Quantum energy of scalar vibrations on the simple cubic lattice with two types of bond at T = 1/4

The infinite simple cubic lattice has a site at each integer (r₁,r₂,r₃). Sites that differ by (1,0,0) or (0,1,0) share a bond of type 1, and those that differ by (0,0,1) share a bond of type 2. Each site has one displacement u, with mass 1 and a pinning energy (1/2)u². Bonds have energy ½κ(u − u′)², with κ = 2 on type 1 and 1 on type 2. With ħ and Boltzmann's constant 1, bound W, the excess of the quantum over the classical mean energy per mode.

Bounds are rounded outwards (lower ones down, upper ones up), and the gaps between them come from the printed numbers.

W is the mean of g = T(y coth y − 1), y = 2√x, over the eigenvalues x = ω² of D, the matrix of force constants. As a sum of 2Tx/(x + ν²) over Matsubara frequencies ν, g(x) has derivatives of alternating sign. The largest absolute row sum of D is 21, so x ≤ 21, and pinning gives x ≥ 1.

Summing the squares in a row of Dᵏ gives the diagonal of D²ᵏ.
D²: 11² + 4×2² + 2×1² = 139; D⁴: 139² + 4×44² + 2×22² + 4×8² + 12×4² + 2×1² = 28483; D⁶: 1925² + 4×810² + 2×414² + 4×264² + 12×132² + 2×33² + 16×24² + 8×12² + 4×8² + 8×6² + 2×1² = 7173781.

For k = 0, 1, …, the moments mₖ = ⟨xᵏ⟩ begin 1, 11, 139, 1925, 28483, 443201, 7173781, 119835419. The means of (21 − x)xᵏ begin 10, 92, 994, 11942, 154942, 2133440. Those of (x − 1)xᵏ begin 10, 128, 1786, 26558, 414718, 6730580, and with both factors 82, 902, 10948, 143000.

A Gauss, Radau or Lobatto rule replaces the spectrum by a few weighted nodes with the same moments up to order K, fixing none, one or both ends of x's range as nodes. The others are the roots of a polynomial that is orthogonal under the weight which vanishes at those ends. The rule integrates a Hermite interpolant of g, whose remainder has one sign, so rules with a node at 1 give lower bounds and the others upper bounds.
K = 1: Lobatto gives (1/2) g(1) + (1/2) g(21) ≈ 0.1343 + 1.0206, so W ≥ 1.154.
   Gauss gives g(11), so W ≤ 1.409.
K = 2: Radau gives (9/59) g(1) + (50/59) g(64/5) ≈ 0.041 + 1.304, so W ≥ 1.345.
   Radau gives (50/59) g(46/5) + (9/59) g(21) ≈ 1.0734 + 0.3114, so W ≤ 1.385.
K = 3: Lobatto gives (9/100) g(1) + (41/50) g(11) + (9/100) g(21) ≈ 0.0242 + 1.1548 + 0.1837, so W ≥ 1.362.
   Gauss, from the roots of x² − 22x + 103, gives 0.5000 g(11 − 3√2) + 0.5000 g(11 + 3√2) ≈ 0.525 + 0.851, so W ≤ 1.376.
K = 4: Radau, from the roots of 41x² − 1027x + 5823, gives (225/4837) g(1) + 0.60504 g(8.6726) + 0.3484 g(16.38) ≈ 0.01250 + 0.73965 + 0.61793, so W ≥ 1.3700.
   Radau, from the roots of 41x² − 777x + 3073, gives 0.3484472 g(5.623862) + 0.6050364 g(13.32736) + (225/4837) g(21) ≈ 0.326117 + 0.953135 + 0.094953, so W ≤ 1.3743.
K = 5: Lobatto, from the roots of 41x² − 902x + 4448, gives (225/7174) g(1) + 0.46864 g(7.4627) + 0.468637 g(14.537) + (225/7174) g(21) ≈ 0.0084 + 0.5230 + 0.7762 + 0.0640, so W ≥ 1.3716.
   Gauss, from the roots of x³ − 33x² + 320x − 858, gives 0.2093 g(11 − √43) + (25/43) g(11) + 0.2093 g(11 + √43) ≈ 0.16835 + 0.81879 + 0.38618, so W ≤ 1.3734.
K = 6: Radau, from the roots of 1125x³ − 41102x² + 459619x − 1530081, gives 0.01965 g(1) + 0.31295 g(6.1055) + 0.517280 g(12.2606) + 0.15012 g(18.169) ≈ 0.00528 + 0.30844 + 0.77631 + 0.28241, so W ≥ 1.37244.
   Radau, from the roots of 1125x³ − 33148x² + 284631x − 667169, gives 0.150119 g(3.83090) + 0.517280 g(9.73945) + 0.3129468 g(15.89454) + 0.0196544 g(21) ≈ 0.109499 + 0.677852 + 0.545591 + 0.040120, so W ≤ 1.37307.

Gaps are relative to the last row's midpoint, W ≈ 1.37, and some odd K are skipped.
K | W ≥ | W ≤ | gap/W
6 | 1.37244 | 1.37307 | 0.046%
7 | 1.37266 | 1.37293 | 0.020%
8 | 1.37276 | 1.37288 | 0.0088%
10 | 1.372822 | 1.372843 | 0.0015%
12 | 1.3728317 | 1.3728356 | 0.00028%
14 | 1.37283353 | 1.37283427 | 5.4×10⁻⁵%
These rules and 16 exact moments took 0.08 s. The Wigner–Kirkwood series begins 11/3 − 556/45 + 1760/27 − 260416/675 ≈ −329.3, with growing terms. Over a range of T, K = 8 gives:
T | W ≥ | W ≤
1 | 0.770303 | 0.770304
1/2 | 1.132479 | 1.132484
1/4 | 1.37276 | 1.37288
1/8 | 1.49750 | 1.49772
1/16 | 1.56000 | 1.56022

The derivatives of √x and ln x alternate too, so the K = 14 rules put the zero-point energy per mode at 1.6226369 ≤ ⟨ω⟩/2 ≤ 1.6226420. Applied to T ln(2 sinh y), which includes the classical T ln(ω/T), they give the whole free energy per mode, 1.6226038 ≤ f ≤ 1.6226110.